Adsorbed layer on the square lattice, with a hard core, V₇ and V₉

The infinite square lattice consists of the integer points (x, y), with metric R² = x² + y². Each site has an occupation n = 0 or 1, and H = Σ V nᵢnⱼ, counting each pair once, with couplings labelled by symmetry class. No two particles may form a pair of class 1, 2, 3, 4, 5 or 6. The particles model adatoms on the hollow sites of an fcc(100) face, ignoring any lower symmetry of the substrate.

class | R² | example | pairs per site
1 | 1 | (0,0) to (1,0) | 2
2 | 2 | (0,0) to (1,1) | 2
3 | 4 | (0,0) to (2,0) | 2
4 | 5 | (0,0) to (2,1) | 4
5 | 8 | (0,0) to (2,2) | 2
6 | 9 | (0,0) to (3,0) | 2
7 | 10 | (0,0) to (3,1) | 4
9 | 16 | (−3,0) to (1,0) | 2

Bound the least energy per site E₀ at each coverage θ from 0 to close packing, for (V₇, V₉) = (5, 1), (4, 3) and (4, −3).

With spatial averages θ = ⟨n⟩ and P = ⟨nᵢnⱼ⟩, the energy per site is E = 4V₇P₇ + 2V₉P₉. An inequality that holds in every state of a small cluster can be averaged over all the cluster's symmetry images. That makes it a linear constraint on these moments in any configuration, periodic or not. Below, a, b, c, … are the values on a cluster's sites, in order, and brackets give the classes of their pairs. Coexisting domains of two structures attain the chord between their points (θ, E). Kanamori's method proves a chord to be E₀ by writing E minus the chord as a sum of nonnegative terms.

For (5, 1), E = 20P₇ + 2P₉. A search of periodic cells suggests these structures, with moments (θ, P₇, P₉):
I: the empty lattice; (0, 0, 0); E = 0
II: particles only where 3x + 2y ≡ 0 mod 13 (13-site √13×√13 cell); (1/13, 0, 0); E = 0
III: particles only where 3x + 2y ≡ 0 mod 12 (12-site cell); (1/12, 0, 1/24); E = 1/12
IV: particles only where 3x − y ≡ 0 mod 11 (11-site cell); (1/11, 1/44, 0); E = 5/11
V: particles only where 3x − y ≡ 0 mod 10 (10-site √10×√10 cell); (1/10, 1/20, 0); E = 1

Chord I–II is exact, as E = 20P₇ + 2P₉ ≥ 0.
On the 13-site cluster a (1,−1), b (0,0), c (1,0), d (2,0), e (−1,1), f (0,1), g (1,1), k (2,1), l (3,1), m (0,2), o (1,2), p (2,2), r (1,3) [68 pairs excluded; am, ap, bl, br, de, dr, ep, lm in class 7; ar, el in 9], the integer N = a+b+c+d+e+f+g+k+l+m+o+p+r has ⟨N⟩ = 13θ and ⟨N²⟩ = 13θ + 16P₇ + 4P₉, so (N−1)(N−2) ≥ 0 gives L₁ = 1 − 13θ + 8P₇ + 2P₉ ≥ 0.
Chord II–III is exact, as E − (13θ − 1) = L₁ + 12P₇ ≥ 0.
On the 12-site cluster a (0,−1), b (1,−1), c (−1,0), d (0,0), e (1,0), f (2,0), g (−1,1), k (0,1), l (1,1), m (2,1), o (0,2), p (1,2) [62 pairs excluded; ap, bo, cm, fg in 7], N = a+b+c+d+e+f+g+k+l+m+o+p has ⟨N⟩ = 12θ and ⟨N²⟩ = 12θ + 8P₇, so (N−1)(N−2) ≥ 0 gives L₂ = 1 − 12θ + 4P₇ ≥ 0.
Chord III–IV is exact, as E − (49θ − 4) = L₁ + 3L₂ ≥ 0.
Chord IV–V is exact, as E − (60θ − 5) = 5L₂ + 2P₉ ≥ 0.
On (0,0), (3,1), (0,2) [ac excluded; ab, bc in 7], (a−b+c)(a−b+c−1) ≥ 0 gives L₃ = θ − 2P₇ ≥ 0.
Also 1/10 − θ = (1/10)L₂ + (1/5)L₃, so V is close-packed.

So at chemical potential μ the ground state has θ = 1/13 for 0 < μ < 13, θ = 1/12 for 13 < μ < 49 and θ = 1/11 for 49 < μ < 60. A linear program at fixed θ also bounds E₀, starting from the range that the one-site moment leaves each term alone (Fréchet's inequalities). The table gives its bound at the θ of II, III, IV and V as larger clusters are admitted, and the worst gap there, relative to |E| = 1 of V.

θ | 1/13 | 1/12 | 1/11 | 1/10 | gap
each term alone (Fréchet) | 0 | 0 | 0 | 0 | 100%
plus L on ≤ 3 sites | 0 | 0 | 0 | 0 | 100%
plus L on ≤ 12 sites | 0 | 0 | 5/11 | 1 | 8.3%
plus L on ≤ 13 sites | 0 | 1/12 | 5/11 | 1 | 0

For (4, 3), E = 16P₇ + 6P₉. The candidates are:
I: θ = 0, E = 0
II: θ = 1/13, E = 0
IV: θ = 1/11, E = 4/11
V: θ = 1/10, E = 4/5

Chord I–II is exact, as E = 16P₇ + 6P₉ ≥ 0.
Chord II–IV is exact, as E − (26θ − 2) = 2L₁ + 2P₉ ≥ 0.
Chord IV–V is exact, as E − (48θ − 4) = 4L₂ + 6P₉ ≥ 0.
So θ = 1/13 for 0 < μ < 26 and θ = 1/11 for 26 < μ < 48. At θ = 1/10 the linear program's bound, with Fréchet's inequalities always kept, drops from 4/5 to 3/5 without L₂. No other single L matters there.

For (4, −3), E = 16P₇ − 6P₉. The candidates are:
I: θ = 0, E = 0
VI: particles only at (0,0), with periods (4,0), (0,4) (16-site 4×4 cell); (1/16, 0, 1/16); E = −3/8
III: θ = 1/12, E = −1/4
V: θ = 1/10, E = 4/5

On (−3,0), (1,0) [in class 9], L₄ = ⟨b(1−a)⟩ = θ − P₉ ≥ 0.
Chord I–VI is exact, as E + 6θ = 6L₄ + 16P₇ ≥ 0.
On a (−1,−1), b (0,−1), c (1,−1), d (2,−1), e (−1,0), f (0,0), g (1,0), k (2,0), l (3,0), m (−1,1), o (0,1), p (1,1), r (2,1), s (3,1), t (−1,2), u (0,2), v (1,2), w (2,2), β (0,3), γ (1,3), add these lines, whose means follow the arrows:
  2(l + β) − (a + d + f + g + k + o + p + r + t + u + v + w) → −8θ
  ak + au + dv + rt − 2(gβ + lo) → 0, in class 7
  −(cγ + ms) − 3(bβ + el) → −8P₉
  ar + av + du + kt − 2(kβ + lu) → 0, in a further class 8, with R² = 13
  aw + dt − 2lβ → 0, in a further class 11, with R² = 18
Over 91 allowed states the least sum is −1, so L₅ = 1 − 8θ − 8P₉ ≥ 0.
Chord VI–III is exact, as E − (6θ − 3/4) = (3/4)L₅ + 16P₇ ≥ 0.
On a (0,−1), b (1,−1), c (2,−1), d (−1,0), e (0,0), f (1,0), g (2,0), k (3,0), l (−1,1), m (0,1), o (1,1), p (2,1), r (0,2), s (1,2), t (2,2), add:
  3d − (a + b + c + e + f + g + l + m + o + p + r + s + t) → −10θ
  as + br + bt + cs + gl + lt − 3(cd + dp) → 0, in class 7
  −4dk → −4P₉
  at + cl + cr − 3dt → 0, in class 8
Over 33 allowed states the least sum is −1, so L₆ = 1 − 10θ − 4P₉ ≥ 0.
Chord III–V is exact, as E − (63θ − 11/2) = 4L₂ + (3/2)L₆ ≥ 0.
So θ = 1/16 for −6 < μ < 6 and θ = 1/12 for 6 < μ < 63. At θ = 1/10 the linear program's bound drops from 4/5 to 3/5 without L₂ and 13/20 without L₆. No other single L matters there.

The searches whose results were kept took 0.5 s, with candidate clusters and inequalities already listed.